A biaxial molecular magnet of spin 33/2 in a field along its medium axis: bounds from sums of squares

A giant spin has the anisotropy D S_z² + E′(S_x² − S_y²), with D = 1 and E′ = 0.1, so that y is its easy axis and z its hard one. The Zeeman field is (80, 0, 0). On the 34 states of S = 33/2, with [S_x, S_y] = iS_z,
H = 0.1 S_x² − 0.1 S_y² + S_z² − 80 S_x.
Bound the lowest eigenvalue E.

Bounds are rounded outwards (lower ones down, upper ones up). Gaps and percentages come from the printed numbers, unless stated otherwise.

A coherent state along the unit vector n has ⟨S_x²⟩ = 264 n_x² + 8.25, so ⟨H⟩ = 26.4 n_x² − 26.4 n_y² + 264 n_z² − 1320 n_x + 8.25. At n = (1, 0, 0), E ≤ −1285.350. At the unrounded minimum the curvatures of ⟨H⟩/S are 73.60 and 108.8, so harmonic fluctuations would lower its −1285.3500 by (√108.8 − √73.60)²/4, to −1286.2072 (uncertified). With m the projection on the unrounded best n, the states m = 31/2 and 29/2 lie 91.2 and 182 above m = 33/2, and |⟨33/2|H|29/2⟩| ≈ 12.6. Mixing m ≥ 29/2 gives E ≤ −1286.2248, m ≥ 25/2 gives E ≤ −1286.2360 and m ≥ 17/2 gives E ≤ −1286.2362.

Berezin–Lieb. H is an integral over coherent-state projectors, which resolve the identity, of a function found by S_x → 17.5 n_x and S_x² → 17.5·18 n_x² − 8.75. So E is at least that function's minimum on the sphere. The function is 31.5 n_x² − 31.5 n_y² + 315 n_z² − 1400 n_x − 8.75. Adding 667.8 (n² − 1) and completing squares, E ≥ −8.75 − 667.8 − 700²/699.3 ≥ −1377.251.

Real squares. Adding 2.25 times the Casimir S_x² + S_y² + S_z² = 288.75 gives H + 649.6875 = 2.35 S_x² + 2.15 S_y² + 3.25 S_z² − 80 S_x. Completing each square, E ≥ −649.6875 − 40²/2.35 ≥ −1330.539. Equality would need the sharp values S_x ≈ 17.0, S_y = 0 and S_z = 0, against ΔS_y ΔS_z ≥ |⟨S_x⟩|/2 ≈ 8.5.

Complex squares are positive too, and bring in the commutators:
A = 2.3458 S_x − 38.6805, A†A = 5.50277764 S_x² − 181.4734338 S_x + 1496.18108025,
B = 3.2458 S_z − 2.639 iS_y, B†B = 6.964321 S_y² + 10.53521764 S_z² − 8.5656662 S_x.
With 2.2458 times the Casimir,
H + 648.47475 = 2.3458 S_x² + 2.1458 S_y² + 3.2458 S_z² − 80 S_x = A†A/2.3458 + B†B/3.2458 + r S_y² − 38.6805²/2.3458,
where r = 2.1458 − 2.639²/3.2458 ≈ 0.00016 > 0. So E ≥ −648.47475 − 38.6805²/2.3458 ≥ −1286.288.

Diagonalization gives E ≤ −1286.236206, which is about 0.886 below the best coherent state's −1285.3500. Gaps are shares of that 0.886. The ground state's unrounded moments give ⟨A†A/2.3458⟩ ≈ 0.047, ⟨B†B/3.2458⟩ ≈ 0.0028 and ⟨r S_y²⟩ ≈ 0.0016. The harmonic estimate is too high by 3.3%. The best sums of squares of polynomials of degree d in the spin give these bounds, beside the (uncertified) moments of their dual solutions. Each row has its own certificate, which isn't printed, so d = 1 can beat the rounded squares above.
d | operators | E ≥ | gap | ⟨S_x²⟩ | ⟨S_y²⟩ | ⟨S_z²⟩ | ⟨S_x⟩ | time
1 | 4 | −1286.285857 | 5.6% | 271.91 | 10.14 | 6.70 | 16.49 | 20 ms
2 | 9 | −1286.236207 | 0.00011% | 271.94 | 10.03 | 6.78 | 16.49 | 80 ms
exact | – | −1286.236207 | – | 271.94 | 10.03 | 6.78 | 16.49 | –

For other spins, with the linear terms multiplied by S/16.5, the energy, that scale and each method's gap are below. The row S = 33/2 uses the figures above, and the others unrounded ones.
S | E ≤ | scale | Berezin–Lieb | real squares | d = 1 | d = 2
4 | −74.373 | 0.198 | 11307% | 5242% | 25% | ≤0.01%
8 | −300.721 | 0.418 | 10601% | 5072% | 12% | ≤0.01%
33/2 | −1286.236 | 0.886 | 10273% | 5000% | 5.6% | 0.00011%
33 | −5158.044 | 1.79 | 10121% | 4968% | 2.8% | ≤0.01%
66 | −20658.312 | 3.61 | 10048% | 4953% | 1.4% | ≤0.01%